A ladder of bounds on the lowest ¹A₁, ³A₁ and ³B₂ levels of HeH₃³⁺ (triangle with a long tail, R = 1.5 bohr)

Two electrons move in the continuum around fixed nuclei: H(1), H(2) and He form an equilateral triangle of side R, and H(3) is a distance 2R beyond He, on the line from the triangle's centre, where R = 1.5. In atomic units Ĥ = h₁ + h₂ + 1/r₁₂, with h = −∇²/2 − 1/r_H(1) − 1/r_H(2) − 2/r_He − 1/r_H(3). Energies omit the nuclear repulsion, 1/1.5 + 2·2/1.5 + 2/3 + 2·1/4.364 ≈ 4.458. The point group is C2v, with H(1) at (0, 0.75, −1.38), H(2) at (0, −0.75, −1.38), He at (0, 0, −0.08) and H(3) at (0, 0, 2.92). In each of the sectors ¹A₁ (totally symmetric), ³A₁ and ³B₂ (transforming like y), the levels are E₀ ≤ E₁ ≤ …, with each multiplet counted once. Enclose E₀.

Bounds are rounded outwards (lower ones and ρ down, upper ones up). Percentage gaps come from the printed numbers.

The simplest bound unites the centres. With the hydrogen-like g_A = −∇²/2 − 5/r_A, h = (1/5)g_H(1) + (1/5)g_H(2) + (2/5)g_He + (1/5)g_H(3), so dropping the repulsion and filling each g's shells gives at least −25 for singlets (1s²) and −15.625 for triplets (1s 2s). The states of h below −0.579 are counted by the eigenvalues above 1 of its Birman–Schwinger kernel. Expanding that in 2024 Sturmians, with a bound on the rest, shows that eigenvalue number 31 is at most 0.978, so there are only 30: 13×a₁ + 7×b₂ + 7×b₁ + 3×a₂. Gaussian orbitals |i⟩ approximate those, and 5×a₁ + b₂ + 2×b₁ + a₂ more allow for correlation. Bounds on their residuals prove h ≥ Σ eᵢ|i⟩⟨i| − 0.579(1 − P), where P projects on all 39. These are the main ones used below, with their radius about the centre of charge, their mean inverse distance from each kind of centre (which shows where they sit) and their e:

orbital | √⟨r²⟩ | ⟨1/r_H(1)⟩ | ⟨1/r_He⟩ | ⟨1/r_H(3)⟩ | e
1a₁ | 0.923 | 0.76 | 1.92 | 0.31 | −3.729
2a₁ | 1.75 | 0.98 | 0.91 | 0.27 | −2.384
1b₂ | 1.83 | 0.86 | 0.69 | 0.26 | −2.025
3a₁ | 2.6 | 0.33 | 0.55 | 0.79 | −1.727
4a₁ | 2.8 | 0.39 | 0.49 | 0.60 | −1.379
2b₂ | 2.5 | 0.50 | 0.50 | 0.34 | −1.285
5a₁ | 3.2 | 0.49 | 0.47 | 0.25 | −1.157
3b₂ | 3.7 | 0.37 | 0.39 | 0.22 | −1.007
4b₂ | 3.8 | 0.33 | 0.32 | 0.38 | −0.855

¹A₁ has 18·19/2 (a₁⊗a₁) + 8·9/2 (b₂⊗b₂) + 9·10/2 (b₁⊗b₁) + 4·5/2 (a₂⊗a₂) = 262 configurations. ³A₁ has 18·17/2 (a₁⊗a₁) + 8·7/2 (b₂⊗b₂) + 9·8/2 (b₁⊗b₁) + 4·3/2 (a₂⊗a₂) = 223 configurations. ³B₂ has 18·8 (a₁⊗b₂) + 9·4 (b₁⊗a₂) = 180 configurations. Without repulsion a configuration has its bare energy, the sum of its e. A state with an electron outside P is only known to lie above −3.729 − 0.579 = −4.308, a ceiling on every bound from these orbitals. Bazley's projection restores part of the repulsion: by Cauchy–Schwarz, 1/r₁₂ is at least the operator that is (Q r₁₂ Q)⁻¹ on a set Q of configurations and 0 elsewhere, so that replacement lowers every level.

Alone in Q, a configuration is lifted by 1/⟨r₁₂⟩, which is less than its true ⟨1/r₁₂⟩, while the others stay at their bare energies. The lowest few are:

sector | configuration | bare | ⟨r₁₂⟩ | bare + 1/⟨r₁₂⟩ | ⟨1/r₁₂⟩
¹A₁ | (1a₁)² | −3.729 − 3.729 = −7.458 | 1.116 | −6.56 | 1.21
¹A₁ | 1a₁ 2a₁ | −3.729 − 2.384 = −6.113 | 1.502 | −5.45 | 0.919
¹A₁ | 1a₁ 3a₁ | −3.729 − 1.727 = −5.456 | 2.693 | −5.08 | 0.498
¹A₁ | 1a₁ 4a₁ | −3.729 − 1.379 = −5.108 | 2.793 | −4.75 | 0.476
³A₁ | 1a₁ 2a₁ | −3.729 − 2.384 = −6.113 | 1.850 | −5.57 | 0.621
³A₁ | 1a₁ 3a₁ | −3.729 − 1.727 = −5.456 | 2.734 | −5.09 | 0.424
³A₁ | 1a₁ 4a₁ | −3.729 − 1.379 = −5.108 | 2.827 | −4.75 | 0.419
³A₁ | 1a₁ 5a₁ | −3.729 − 1.157 = −4.886 | 2.910 | −4.54 | 0.423
³B₂ | 1a₁ 1b₂ | −3.729 − 2.025 = −5.754 | 1.913 | −5.23 | 0.605
³B₂ | 1a₁ 2b₂ | −3.729 − 1.285 = −5.014 | 2.503 | −4.61 | 0.470
³B₂ | 1a₁ 3b₂ | −3.729 − 1.007 = −4.736 | 3.511 | −4.45 | 0.354
³B₂ | 1a₁ 4b₂ | −3.729 − 0.855 = −4.584 | 3.801 | −4.32 | 0.310

With Q made of all configurations of the lowest orbitals (60 s in all), each sector's first two levels are bounded as follows:

orbitals | size of Q in ¹A₁ | E₀ ≥ | E₁ ≥ | size of Q in ³A₁ | E₀ ≥ | E₁ ≥ | size of Q in ³B₂ | E₀ ≥ | E₁ ≥
1 | 1 | −6.563 | −6.113 | 0 | −6.113 | −5.456 | 0 | −5.754 | −5.014
2 | 3 | −6.542 | −5.456 | 1 | −5.573 | −5.456 | 0 | −5.754 | −5.014
3 | 4 | −6.538 | −5.456 | 1 | −5.573 | −5.456 | 2 | −5.231 | −5.014
4 | 5 | −6.534 | −5.456 | 1 | −5.573 | −5.456 | 2 | −5.231 | −5.014
6 | 12 | −6.512 | −5.405 | 6 | −5.564 | −5.087 | 4 | −5.224 | −5.014
9 | 21 | −6.510 | −5.387 | 12 | −5.555 | −5.085 | 10 | −5.222 | −4.736
13 | 38 | −6.503 | −5.380 | 25 | −5.551 | −5.078 | 23 | −5.211 | −4.614
30 | 153 | −6.494 | −5.371 | 123 | −5.546 | −5.074 | 112 | −5.205 | −4.606
34 | 198 | −6.485 | −5.362 | 164 | −5.543 | −5.073 | 144 | −5.201 | −4.602
39 | 262 | −6.445 | −5.326 | 223 | −5.526 | −5.069 | 180 | −5.196 | −4.601

For a normalized ψ of K symmetrized correlated Gaussians, λ = ⟨Ĥ⟩ is an upper bound and r = (Ĥ − λ)ψ is the residual. If λ < ρ ≤ E₁, then (Ĥ − E₀)(Ĥ − ρ) ≥ 0, which gives Temple's E₀ ≥ λ − ‖r‖²/(ρ − λ). Even with half its kinetic energy, h is certified to stay above −6.3. So with T the electrons' kinetic energy and any s > 0, Ĥ + c ≥ (T + s)/2 for c = 12.6 + s/2. Dividing the product by Ĥ + c discounts the residual's short wavelengths, and gives the weighted bound E₀ ≥ λ − μ(ρ + c)/(ρ − λ) for a certified μ ≥ 2⟨r|(T + s)⁻¹|r⟩. Both norms are rounded up far enough to cover the rounding of λ.

¹A₁ has ρ = −5.326, s = 2 and c = 13.6:

K | λ | ‖r‖² | μ | Temple's bound | weighted bound | seconds
4 | −6.331 | 4.76 | 0.0967 | −11.07 | −7.128 | 0.3
8 | −6.362 | 3.25 | 0.0375 | −9.50 | −6.662 | 0.7
16 | −6.3763 | 1.52 | 0.00700 | −7.83 | −6.4315 | 1.3
32 | −6.37876 | 0.693 | 0.00123 | −7.038 | −6.38843 | 2.9
64 | −6.37920 | 0.327 | 0.000149 | −6.690 | −6.38038 | 8.9
128 | −6.379258 | 0.141 | 1.39×10⁻⁵ | −6.514 | −6.379368 | 29
256 | −6.3792626 | 0.0604 | 1.69×10⁻⁶ | −6.4367 | −6.3792759 | 110

In the last row ρ − λ = 1.0532626, so the weighted bound subtracts 1.69×10⁻⁶·8.274/1.0532626 ≤ 0.0000133.

³A₁ has ρ = −5.069, s = 2 and c = 13.6:

K | λ | ‖r‖² | μ | Temple's bound | weighted bound | seconds
4 | −5.438 | 4.23 | 0.101 | −17.0 | −7.774 | 0.3
8 | −5.491 | 3.09 | 0.0412 | −12.82 | −6.324 | 0.6
16 | −5.505 | 1.86 | 0.0106 | −9.78 | −5.713 | 1.3
32 | −5.5100 | 0.895 | 0.00221 | −7.54 | −5.5528 | 2.9
64 | −5.51086 | 0.394 | 0.000320 | −6.403 | −5.51704 | 8.5
128 | −5.510972 | 0.171 | 3.73×10⁻⁵ | −5.898 | −5.511692 | 28
256 | −5.5109848 | 0.0636 | 4.66×10⁻⁶ | −5.655 | −5.5110748 | 100

In the last row ρ − λ = 0.4419848, so the weighted bound subtracts 4.66×10⁻⁶·8.531/0.4419848 ≤ 0.0000900.

³B₂ has ρ = −4.601, s = 5 and c = 15.1:

K | λ | ‖r‖² | μ | Temple's bound | weighted bound | seconds
4 | −5.119 | 3.33 | 0.0696 | −11.55 | −6.530 | 0.3
8 | −5.153 | 2.09 | 0.0254 | −8.94 | −5.637 | 0.7
16 | −5.168 | 1.30 | 0.00791 | −7.47 | −5.315 | 1.6
32 | −5.1720 | 0.785 | 0.00151 | −6.55 | −5.1998 | 3.6
64 | −5.17272 | 0.363 | 0.000256 | −5.808 | −5.17743 | 9.3
128 | −5.172829 | 0.122 | 3.45×10⁻⁵ | −5.387 | −5.173463 | 28
256 | −5.172841 | 0.0657 | 5.94×10⁻⁶ | −5.288 | −5.172951 | 99

In the last row ρ − λ = 0.571841, so the weighted bound subtracts 5.94×10⁻⁶·10.499/0.571841 ≤ 0.000110.

Here are the lower bounds together. In brackets is each one's gap to the best upper bound, relative to the ionization energy (the ion's ground energy, from a separate trial function, less this level's upper bound: −3.726 + 6.379 = 2.653 for ¹A₁, −3.726 + 5.510 = 1.784 for ³A₁, −3.726 + 5.172 = 1.446 for ³B₂).

method | ¹A₁ | ³A₁ | ³B₂
united centres | −25 (702%) | −15.625 (567%) | −15.625 (723%)
bare | −7.458 (41%) | −6.113 (34%) | −5.754 (40%)
Bazley, one configuration | −6.563 (6.9%) | −5.573 (3.5%) | −5.232 (4.1%)
Bazley, 39 orbitals | −6.445 (2.5%) | −5.526 (0.84%) | −5.196 (1.6%)
Temple | −6.4367 (2.2%) | −5.655 (8.1%) | −5.288 (8.0%)
weighted | −6.3792759 (0.00050%) | −5.5110748 (0.0050%) | −5.172951 (0.0076%)
E₀ ∈ | [−6.3792759, −6.3792626] | [−5.5110748, −5.5109848] | [−5.172951, −5.172841]

³A₁ − ¹A₁ is in [0.8681878, 0.8682911], and the first row whose bound on ³A₁ proves that order is "bare". ³B₂ − ¹A₁ is in [1.2063116, 1.2064349], and the first row whose bound on ³B₂ proves that order is "bare". Adding at least 4.458 for the centres puts ¹A₁ above −1.922, at least 0.925 above separated ground-state He + H⁺ + H⁺ + H⁺ (at most −(2 − 5/16)² ≤ −2.847, by a screened 1s² trial function). Adding at least 4.458 for the centres puts ³A₁ above −1.054, at least 1.446 above separated ground-state He⁺ + H + H⁺ + H⁺ (−2 − 1/2 = −2.5). The lowest triplet is ³A₁, as the same methods give ³B₂ ≥ −5.172951, ³B₁ ≥ −4.947 and ³A₂ ≥ −4.441. The last trial functions have these means, which are not bounds (Σ runs over the electrons, and equivalent centres are averaged):

state | kinetic energy | r₁₂ | 1/r₁₂ | Σ1/r_H(1) | Σ1/r_He | Σ1/r_H(3)
¹A₁ | 3.016 | 1.38 | 0.945 | 1.581 | 3.283 | 0.612
³A₁ | 3.302 | 2.00 | 0.571 | 1.684 | 2.716 | 0.585
³B₂ | 2.950 | 2.10 | 0.548 | 1.563 | 2.489 | 0.566